A sum of squares for the Ising model in a tilted field on an infinite chain with third-neighbour bonds

Each site has a spin ½ with Pauli matrices X, Y, Z, and a string is a product of these. H is the sum of h over all shifts of the site numbers. Enclose the ground-state energy per site, e₀, for
  (a) h = −Z₁Z₂ − Z₁Z₄ − X₁ − 2Z₁
  (b) h = Z₁Z₂ + Z₁Z₄ − X₁ − Z₁
  (c) h = −Z₁Z₂ − Z₁Z₄ − 3X₁ − Z₁

Bounds are rounded outwards (lower ones down, upper ones up). Unless stated otherwise, percentages come from the rounded numbers as printed.

(a) Giving each term its own lowest eigenvalue, e₀ ≥ −5. The aim is to write the energy as a constant plus squares A†A, whose means cannot be negative. H is unchanged by shifts. Average the ground state over them, and write ≃ between operators that then have equal means. In A†A, two strings with real coefficients leave a cross term only if they commute, and a relative factor i reverses that. Take
  A₁ = 5 − Z₁Z₄ − Z₃Z₄ − X₄ − 3Z₄
    A₁² = 37 − 10Z₁Z₄ − 10Z₃Z₄ − 10X₄ − 30Z₄ + 2Z₁Z₃ + 6Z₁ + 6Z₃ ≃ 37 − 10Z₁Z₄ − 10Z₁Z₂ − 10X₁ − 18Z₁ + 2Z₁Z₃
Let W = A₁², and compare it with the energy term by term:
operator | coefficient in W | in 10h
Z₁Z₂ | −10 | −10
Z₁Z₄ | −10 | −10
X₁ | −10 | −10
Z₁ | −18 | −20
Z₁Z₃ | 2 | 0
1 | 37 | 0
So 10h ≃ W − 37 − 2Z₁ − 2Z₁Z₃. As ⟨W⟩ ≥ 0 and no string's mean exceeds 1 in size, e₀ ≥ (−37 − 2 − 2)/10 = −41/10 = −4.1.

For an upper bound, start from the state with Z₁ = Z₂ = 1, repeated every two sites. With c = cos θ and s = sin θ, U = exp(iθG/2) has U†PU = cP + i·sPG if P anticommutes with G. Apply U, with all its repeats, in turn for
  G = Y₁, c₁ = 40/41, s₁ = −9/41
  G = Y₂, c₂ = 40/41, s₂ = −9/41
Only products of the fixed strings have nonzero means in the starting state, so ⟨Z₁Z₂⟩ = ⟨Z₁Z₄⟩ = ⟨Z₂Z₃⟩ = ⟨Z₂Z₅⟩ = c₁c₂ = 1600/1681, ⟨X₁⟩ = −s₁ = 9/41, ⟨Z₁⟩ = c₁ = 40/41, ⟨X₂⟩ = −s₂ = 9/41, ⟨Z₂⟩ = c₂ = 40/41. The terms of h and of its shift by 1 give e₀ ≤ [−1600/1681 − 1600/1681 − 9/41 − 2·(40/41) − 1600/1681 − 1600/1681 − 9/41 − 2·(40/41)]/2 = −6849/1681 ≤ −4.0743.

Hence −4.1 ≤ e₀ ≤ −4.0743, a gap of 0.63% of the trial energy's depth below the spectrum's mean (at 0). A ring of 12 sites gives −4.083 (uncertified).

(b) Term by term, e₀ ≥ −4. Average as before. Take
  A₁ = 10 + 7Z₃Z₄ − X₃ + 2Z₄Z₅ − 3X₄ − 3iY₁Z₂ + iZ₁Y₂ + 3iY₁Z₄
    A₁†A₁ = 182 + 140Z₃Z₄ − 20X₃ + 40Z₄Z₅ − 60X₄ + 28Z₃Z₅ − 4X₃Z₄Z₅ + 6X₃X₄ − 18Y₁Y₄ − 6X₁X₂ − 18Z₂Z₄ ≃ 182 + 180Z₁Z₂ − 80X₁ + 10Z₁Z₃ − 4X₁Z₂Z₃ − 18Y₁Y₄
  A₂ = 9 + 9Z₁Z₄ − 3Z₁ − 3X₄ − 2Z₄ − iY₁ − iY₄ − 3iY₁Z₄
    A₂†A₂ = 195 + 174Z₁Z₄ − 90Z₁ − 50X₄ − 90Z₄ − 48X₁ + 20Y₁Y₄ ≃ 195 + 174Z₁Z₄ − 180Z₁ − 98X₁ + 20Y₁Y₄
Let W = A₁†A₁ + A₂†A₂:
operator | in W | in 180h
Z₁Z₂ | 180 | 180
Z₁Z₄ | 174 | 180
X₁ | −80 − 98 = −178 | −180
Z₁ | −180 | −180
Z₁Z₃ | 10 | 0
X₁Z₂Z₃ | −4 | 0
Y₁Y₄ | −18 + 20 = 2 | 0
1 | 182 + 195 = 377 | 0
So 180h ≃ W − 377 + 6Z₁Z₄ − 2X₁ − 10Z₁Z₃ + 4X₁Z₂Z₃ − 2Y₁Y₄. Thus e₀ ≥ (−377 − 6 − 2 − 10 − 4 − 2)/180 = −401/180 ≥ −2.2278.

For an upper bound, take these blocks side by side (unnormalized, with Z = 1 on ↑), repeated every two sites:
  |↑⟩ + 6|↓⟩ on site 1, with ⟨X₁⟩ = 12/37, ⟨Z₁⟩ = −35/37
  7|↑⟩ + |↓⟩ on site 2, with ⟨X₂⟩ = 7/25, ⟨Z₂⟩ = 24/25
A term's mean is the product of its parts' means in the blocks. The terms of h and of its shift by 1 give e₀ ≤ [(−35/37)·(24/25) + (−35/37)·(24/25) − 12/37 + 35/37 + (24/25)·(−35/37) + (24/25)·(−35/37) − 7/25 − 24/25]/2 = −1966/925 ≤ −2.1254.

Hence −2.2278 ≤ e₀ ≤ −2.1254, a gap of 4.8% of the trial energy's depth below the spectrum's mean (at 0). A ring of 12 sites gives −2.134. Of the unrounded lower bound's slack in that ring, in shares rounded to add up, the squares in turn hold 25%, 30%, and the leftover terms 45%.

(c) Term by term, e₀ ≥ −6. Average as before. Take
  A₁ = 9 − 2Z₁Z₂ − 2Z₁Z₄ − 6X₁ − 3Z₁
    A₁² = 134 − 36Z₁Z₂ − 36Z₁Z₄ − 108X₁ − 54Z₁ + 8Z₂Z₄ + 12Z₂ + 12Z₄ ≃ 134 − 36Z₁Z₂ − 36Z₁Z₄ − 108X₁ − 30Z₁ + 8Z₁Z₃
Let W = A₁²:
operator | in W | in 36h
Z₁Z₂ | −36 | −36
Z₁Z₄ | −36 | −36
X₁ | −108 | −108
Z₁ | −30 | −36
Z₁Z₃ | 8 | 0
1 | 134 | 0
So 36h ≃ W − 134 − 6Z₁ − 8Z₁Z₃. Thus e₀ ≥ (−134 − 6 − 8)/36 = −37/9 ≥ −4.1112.

For an upper bound, take these blocks side by side, repeated every two sites:
  3|↑⟩ + |↓⟩ on site 1, with ⟨X₁⟩ = 3/5, ⟨Z₁⟩ = 4/5
  3|↑⟩ + |↓⟩ on site 2, with ⟨X₂⟩ = 3/5, ⟨Z₂⟩ = 4/5
The terms of h and of its shift by 1 give e₀ ≤ [−(4/5)·(4/5) − (4/5)·(4/5) − 3·(3/5) − 4/5 − (4/5)·(4/5) − (4/5)·(4/5) − 3·(3/5) − 4/5]/2 = −3.88.

Hence −4.1112 ≤ e₀ ≤ −3.88, a gap of 6.0% of the trial energy's depth below the spectrum's mean (at 0). A ring of 12 sites gives −3.895.